Thermal correlation of the spin-½ XXZ model on the chain of linked squares at T = 16

The infinite chain of linked squares has sites A, B, C and D in each cell (x). The bonds are A–B, A–C, A–D(−1), B–D, C–D and their translates, where a bare letter means cell 0. Each site has Pauli matrices X, Y, Z, and H is the sum of −XᵢXⱼ − YᵢYⱼ − 3 ZᵢZⱼ over bonds. Bound ⟨Z₁Z₂⟩, where spin 1 is on A and spin 2 is on B, in any equilibrium state at temperature T = 16 that has all of H's symmetries.

Bounds are rounded outwards (lower ones down, upper ones up), unless marked "about". Gaps come from the printed numbers.

In equilibrium no local operator a can lower the free energy, which gives the energy–entropy balance ⟨a†[H,a]⟩/T ≥ ⟨a†a⟩ ln(⟨a†a⟩/⟨aa†⟩). The right side is convex, and so at least its tangent (1 + t)⟨a†a⟩ − c⟨aa†⟩ whenever c ≥ eᵗ.

Number the nearby sites 3 = C, 4 = D(−1), 5 = D. Then [H, X₁] = 2iZ₁Y₂ − 6iY₁Z₂ + 2iZ₁Y₃ − 6iY₁Z₃ + 2iZ₁Y₄ − 6iY₁Z₄ and [H, Z₁] = 2iY₁X₂ − 2iX₁Y₂ + 2iY₁X₃ − 2iX₁Y₃ + 2iY₁X₄ − 2iX₁Y₄, and so on. Symmetry, with complex conjugation, reduces the averages needed below to m₁ = ⟨Z₁Z₂⟩, m₂ = ⟨X₁X₂⟩, m₃ = ⟨Z₁Z₅⟩, m₄ = ⟨X₁X₄⟩, m₅ = ⟨Z₁Z₄⟩, m₆ = ⟨Z₂Z₃⟩, m₇ = ⟨Z₂Z₄⟩ and m₈ = ⟨X₁X₅⟩. Each inequality is scaled to whole numbers.

For a lower bound:
a = X₁X₂ − Y₁Y₂ has ⟨a†a⟩ = 2 + 2m₁, ⟨aa†⟩ = 2 + 2m₁ and ⟨a†[H,a]⟩ = 24m₁ + 8m₂ + 12m₃ + 4m₄ + 12m₅ + 12m₆ + 12m₇, and with t = 0, c = 1 gives 6m₁ + 2m₂ + 3m₃ + m₄ + 3m₅ + 3m₆ + 3m₇ ≥ 0.
a = X₂ + iZ₁Y₂ has ⟨a†a⟩ = 2 − 2m₁, ⟨aa†⟩ = 2 + 2m₁ and ⟨a†[H,a]⟩ = −12 + 24m₁ + 16m₂ − 12m₃ + 4m₄, and with t = 0, c = 1 gives −3 + 22m₁ + 4m₂ − 3m₃ + m₄ ≥ 0.
a = X₂ + X₁ + iY₁Z₂ has ⟨a†a⟩ = 3 − 2m₁ + 4m₂, ⟨aa†⟩ = 3 + 2m₁ and ⟨a†[H,a]⟩ = −8 + 32m₁ − 4m₂ + 4m₄ + 12m₅ − 12m₆ − 12m₇ + 4m₈, and with t = 1/8, c = 17/15 gives −57 + 782m₁ − 570m₂ + 30m₄ + 90m₅ − 90m₆ − 90m₇ + 30m₈ ≥ 0.
The positive operator (1 − X₁X₄)(1 − Y₁Y₄) gives 1 − 2m₄ − m₅ ≥ 0.
Added with weights 29, 122, 1, 90, these make −333 + 3640m₁ − 24m₂ − 279m₃ + m₄ + 87m₅ − 3m₆ − 3m₇ + 30m₈ ≥ 0. As no m exceeds 1 in size, m₁ ≥ −47/1820, about −0.026.

For an upper bound:
a = X₂ − iZ₁Y₂ has ⟨a†a⟩ = 2 + 2m₁, ⟨aa†⟩ = 2 − 2m₁ and ⟨a†[H,a]⟩ = 12 + 24m₁ + 8m₂ + 12m₃ + 4m₄, and with t = 1, c = 11/4 gives 9 − 32m₁ + 2m₂ + 3m₃ + m₄ ≥ 0.
a = X₂ − X₁ + iY₁Z₂ − iZ₁Y₂ has ⟨a†a⟩ = 4 + 4m₁, ⟨aa†⟩ = 4 − 4m₁ − 8m₂ and ⟨a†[H,a]⟩ = 32 + 56m₁ + 16m₂ + 12m₃ + 8m₄ + 12m₅ + 12m₆ + 12m₇, and with t = 1, c = 11/4 gives 20 − 62m₁ − 84m₂ + 3m₃ + 2m₄ + 3m₅ + 3m₆ + 3m₇ ≥ 0.
Added with weights 36, 1, these make 344 − 1214m₁ − 12m₂ + 111m₃ + 38m₄ + 3m₅ + 3m₆ + 3m₇ ≥ 0. As no m exceeds 1 in size, m₁ ≤ 257/607, about 0.423.

Imposing this for every a on k connected sites, at 12 equally spaced t up to ±0.6875, with stationarity and positive density matrices on k + 1 sites, is a semidefinite program. Gaps are relative to a 14-site cluster's uncertified 0.19.
k | shapes of k sites | unknown averages | m₁ ≥ | m₁ ≤ | gap | time
1 | 2 | 4 | −0.204 | 1.000 | 634% | 0.1 s
2 | 2 | 10 | 0.080 | 0.326 | 129% | 0.2 s
3 | 3 | 60 | 0.143 | 0.224 | 43% | 2 s

At k = 3, the range is [−1.000, 1.000] without the balance inequalities, [0.142, 0.435] with only the negative t, [0.119, 0.224] with only the positive t, and [0.142, 0.230] with four t up to ±0.5625. Leaving out stationarity changes neither end by as much as 0.001. At other temperatures, with the t spaced to suit, it is [0.044, 0.049] at T = 64, [0.084, 0.101] at T = 32, [0.209, 0.522] at T = 8 and [0.266, 0.871] at T = 4.